Temple and Schur bounds for Cu₄ as a square

All 4 sites are Cu²⁺ (s = 1/2). H = Σ J Sᵢ·Sⱼ over 4 bonds (model values, cm⁻¹):
J = 70 on 3–4
J = 20 on 1–2, 2–3
J = −10 on 1–4
Bound E(S), the lowest energy of total spin S, and find the ground state's spin.

Bounds are rounded outwards (lower ones down, upper ones up), and the squared elements w and the terms of Schur's sum are rounded up. Errors and differences come from the printed numbers.

With S(…) summing spins, H is H₀ = 70 S₃·S₄ − 10 S₁·S(3,4) + 20 S(1,3,4)·S₂ plus V = 10 S₁·S₃ − 20 S₂·S₄. If S(3,4) and S(1,3,4) have spins a and b, H₀ has Kambe's levels ε = 40 a(a+1) − 15 b(b+1) + 10 S(S+1) − 56.25. Piece by piece,
  10 S₁·S₃ ≥ −10×(1/2)×(1/2 + 1) = −7.5
  −20 S₂·S₄ ≥ −20×(1/2)×(1/2) = −5
So V ≥ −7.5 − 5 = −12.5.

By Weyl, a sector's nth level is at least its nth ε − 12.5; ρ is this bound for n = 2. Its first Kambe state has ⟨H⟩ = η ≥ E, where each bond of V adds J × projection factors × the dot product of the groups it joins. V's squared elements w to other states follow from 6j symbols, and only nonzero ones are listed. Temple gives E ≥ η − Σw/(ρ − η) if η < ρ. The Schur complement gives E ≥ L if L < ρ and Σ w/(ε − 12.5 − L) ≤ η − L.

S = 1, 3 multiplets: (a, b) = (0, 1/2) at ε = −47.5, (1, 3/2) at −12.5, (1, 1/2) at 32.5.
  η = −47.5 + 0 + 0 = −47.5, and ρ = −25.
  To (1, 3/2) at −12.5: w = 20²×1/6 < 66.67
  To (1, 1/2) at 32.5: w = (3×10 + 20)²×1/48 < 52.09
  Temple: E ≥ −47.5 − 118.76/22.5 ≥ −52.78.
  Schur: L = −50.82 works, as 66.67/25.82 + 52.09/70.82 ≤ 2.583 + 0.736 = 3.319 ≤ 3.32.

S = 0, 2 multiplets: (a, b) = (0, 1/2) at ε = −67.5, (1, 1/2) at 12.5.
  η = −67.5 + 0 + 0 = −67.5, and ρ = 0.
  To (1, 1/2) at 12.5: w = (10 − 20)²×3/16 = 18.75
  Temple: E ≥ −67.5 − 18.75/67.5 ≥ −67.78.
  Schur: L = −67.78 works, as 18.75/67.78 ≤ 0.277 ≤ 0.28.

Diagonalization certifies −49.457 ≤ E(1) ≤ −49.456. Errors from that upper end, relative to η − E ≈ −47.5 + 49.456 = 1.956, with Schur and Ritz keeping the lowest Kambe states exactly:
  Weyl: ≥ −60 (539%)
  Temple: ≥ −52.78 (170%)
  1 state: ≥ −50.82 (70%), ≤ −47.5 (100%)
  2 states: ≥ −49.490 (1.7%), ≤ −48.91 (28%)
Second-order perturbation theory, −47.5 − 66.67/35 − 52.09/80 ≈ −50.06, is too low by 31% of η − E.

For other spins Weyl gives E(2) ≥ 15 from (1, 3/2). So S = 0 is lowest, by between −49.457 + 67.5 = 18.043 and −49.456 + 67.78 = 18.324 cm⁻¹.